A moment bootstrap for the Hubbard model on the stub chain at n = 1

Spin-½ electrons move on an infinite one-dimensional lattice with sites A, B and C in each cell. Each cell's bonds, with the far end's cell offset in brackets, are of two types:
  α (backbone): A–B, B–A(1), with t = 1
  β (stubs): A–C, with t = 0.7
Coordination numbers are 3 for A, 2 for B, and 1 for C.

  H = −Σ_bonds t T_ij + Σ_sites (U/2) q_i²,

with T_ij = Σ_σ (c†_iσ c_jσ + h.c.) and q_i = n_i − 1. Here U = 16. There is n = 1 electron per site, and e is the ground-state energy per site. Which families of operators raise the lower bound on e most?

Bounds on e are rounded outwards (lower ones down, upper ones up). Gaps and percentages come from the rounded bounds.

For any operators O_a, the matrix ⟨O_a† O_b⟩ is positive semidefinite. The expectation values (moments) of a ground state averaged over the symmetries of H, particle–hole included, obey this. So the least energy of all symmetric moments that do, and that have the given density, is a lower bound, which a sum of squares certifies. Sites are named by position, so B1 is site B of cell 1. The equations of motion
  [c↑(A1), H] = −[c↑(B0) + c↑(B1)] + 16(n↓(A1) − ½) c↑(A1) − 0.7 c↑(C1),
  [c↑(B0), H] = −[c↑(A0) + c↑(A1)] + 16(n↓(B0) − ½) c↑(B0),
  [c↑(C0), H] = −0.7 c↑(A0) + 16(n↓(C0) − ½) c↑(C0)
suggest which O to try.

Positive density matrices on single bonds, kept throughout, give e ≥ −0.39262. At that optimum the amplitudes g = ⟨c†_i↑ c_j↑⟩ around site A have Σg² = 2 × 0.222² + 0.166² ≈ 0.126, within Pauli's limit ⟨n↑⟩(1 − ⟨n↑⟩) = 0.500 × 0.500 ≈ 0.250. Operators are taken from windows: those of radius 0 to 4, counted in bonds, around the site B0 hold 1, 3, 7, 9 and 13 sites. Taking as O every c_i and c†_i in the largest window gains nothing at this precision. That optimum has Σg² = 2 × 0.222² + 0.166² ≈ 0.126. The site is empty, spin up, spin down or doubly occupied with probabilities 0.026, 0.474, 0.474 and 0.026, for which Cauchy–Schwarz allows 0.474(√0.026 + √0.026)² ≈ 0.049, so no state has these moments. Adding b_iσ = (2n_i,−σ − 1)c_iσ gives −0.19790. With windows of radius 0, 1, 2, 3 and 4 this bound is −0.39262, −0.29002, −0.19798, −0.19791 and −0.19790.

Upper bounds come from trial states. Uncorrelated sites, filled at random so as to minimize just the on-site terms, have energy 0. A Hartree–Fock state (local spins up to 0.50, a net spin of 0.17 per site) gives e ≤ −0.10326. Matrix-product states of bond dimension 16 and 40 give e ≤ −0.13263 and −0.13264, the last with Sᶻ = 1/2 per cell. A gap is the distance from a lower bound to −0.13264, relative to the energy 0.13264 gained over the uncorrelated sites.

Each round now tries every remaining family and keeps the best. One-site operators fill the window of radius 3, and the others that of radius 2, which has 6 bonds. Here a pair i, j is a bond; a triple i, j, k is any three connected sites; S is the spin. Adjoints and all spin components are included. The 4-site ρ is the density matrix of the sites B0 A1 B1 C1. A ground state also has ⟨[H, O]⟩ = 0, which is tried for number-conserving O of low degree whose equation needs no new moments. Each entry is the rise of the rounded lower bound, in percent of the distance 0.06526 from −0.19790 to the upper bound, and 0 stands for anything under 0.05.
family | new moments at first | round 1 | round 2 | round 3 | round 4 | round 5 | round 6
{n_i, n_i², S_i, c†_i c_j} | 80 | 1.4 | 0 | 0 | 0 | 0 | 0
{c_i c_i, c_i c_j} | 28 | 0 | 0 | 0 | 0 | 0 | 0
q_i c_j | 56 | 14.9 | 0.3 | 0.1 | 0.1 | 0.1 | 0.1
S_i c_j | 64 | 77.2 | 6.9 | kept | kept | kept | kept
c†_i c_j c_j | 55 | 2.2 | 0.2 | 0.1 | 0.1 | 0.1 | 0.1
S_i S_j | 21 | 2.0 | 0 | 0 | 0 | 0 | 0
{c†_i b_j, b†_i b_j} | 114 | 0 | 0 | 0 | 0 | 0 | 0
S_i b_j | 64 | 78.1 | kept | kept | kept | kept | kept
c†_i c_j c_k | 226 | 9.7 | 2.7 | 3.5 | 0.3 | kept | kept
q_i q_j c_k | 189 | 0 | 0 | 0 | 0 | 0.1 | 0.1
c_i c_j c_k | 35 | 0 | 0 | 0 | 0 | 0 | 0
4-site ρ | 256 | 57.5 | 5.5 | 4.4 | kept | kept | kept
⟨[H, O]⟩ = 0 | 0 | 0 | 0.4 | 0.1 | 0.1 | 0.1 | kept
Most of what S_i c_j offered in round 1 is also supplied by S_i b_j. Most of what 4-site ρ offered in round 1 is also supplied by S_i b_j.

In the ladder each row adds to those above it. The last columns are some uncertified means at one optimum. Sums and limits use their unrounded values.
added | moments | largest matrix | seconds for this solve alone | lower bound | gap | q_i² on B | T_ij on α | T_ij on β | S_i·S_j on α | S_i·S_j on β | Σg² | its Cauchy–Schwarz limit
bonds only | 15 | 4 | <0.1 | −0.39262 | 196% | 0.052 | 0.886 | 0.663 | −0.711 | −0.711 | 0.126 | 0.049
c_i | 21 | 13 | <0.1 | −0.39262 | 196% | 0.052 | 0.886 | 0.662 | −0.711 | −0.711 | 0.126 | 0.049
b_i | 45 | 26 | <0.1 | −0.19790 | 49% | 0.027 | 0.454 | 0.326 | −0.573 | −0.725 | 0.032 | 0.033
S_i b_j | 109 | 38 | <0.1 | −0.14692 | 11% | 0.023 | 0.370 | 0.199 | −0.458 | −0.301 | 0.020 | 0.026
S_i c_j | 201 | 50 | <0.1 | −0.14240 | 7.4% | 0.022 | 0.353 | 0.195 | −0.461 | −0.303 | 0.018 | 0.025
4-site ρ | 440 | 50 | 0.5 | −0.13953 | 5.2% | 0.022 | 0.351 | 0.178 | −0.457 | −0.255 | 0.017 | 0.025
c†_i c_j c_k | 798 | 92 | 1 | −0.13934 | 5.1% | 0.022 | 0.350 | 0.178 | −0.456 | −0.257 | 0.017 | 0.025
⟨[H, O]⟩ = 0 | 798 | 92 | 1 | −0.13926 | 5.0% | 0.022 | 0.349 | 0.177 | −0.455 | −0.257 | 0.017 | 0.025
c†_i c_j c_j | 925 | 104 | 2 | −0.13919 | 4.9% | 0.022 | 0.349 | 0.177 | −0.454 | −0.257 | 0.017 | 0.025
all the others at once | 1633 | 137 | 5 | −0.13838 | 4.3% | 0.021 | 0.342 | 0.195 | −0.436 | −0.308 | 0.017 | 0.025
A spin with three neighbours has Σ_j S_i·S_j ≥ −1.25. In the row 'b_i', site A holds a spin with probability 0.966, which allows −1.208, yet the sum is −1.871. The later rows respect this to 0.01 at that site.

From the bound −0.13919 after round 6, leaving out c_i costs 0.00844; b_i costs 0.00672; S_i c_j costs 0.00261; S_i b_j costs 0.00146; 4-site ρ costs 0.00068; c†_i c_j c_k costs 0.00019; ⟨[H, O]⟩ = 0 costs 0.00008; c†_i c_j c_j costs 0.00007.

The gap 0.00574 of the best bound splits among the terms of H by the difference of their uncertified means:
term | coefficient per site | mean in the bound | in the best trial state | part of the gap
q_i² on A | 8/3 | 0.02524 | 0.02407 | −0.00312
q_i² on B | 8/3 | 0.02121 | 0.01994 | −0.00339
q_i² on C | 8/3 | 0.00429 | 0.00439 | 0.00027
T_ij on α bonds | −2/3 | 0.34239 | 0.32281 | 0.01305
T_ij on β bonds | −7/30 | 0.19480 | 0.19940 | −0.00107

Result: −0.13838 ≤ e ≤ −0.13264, a gap of 4.3%. The best mean-field energy found, −0.10326, is too high by 0.02938 to 0.03512.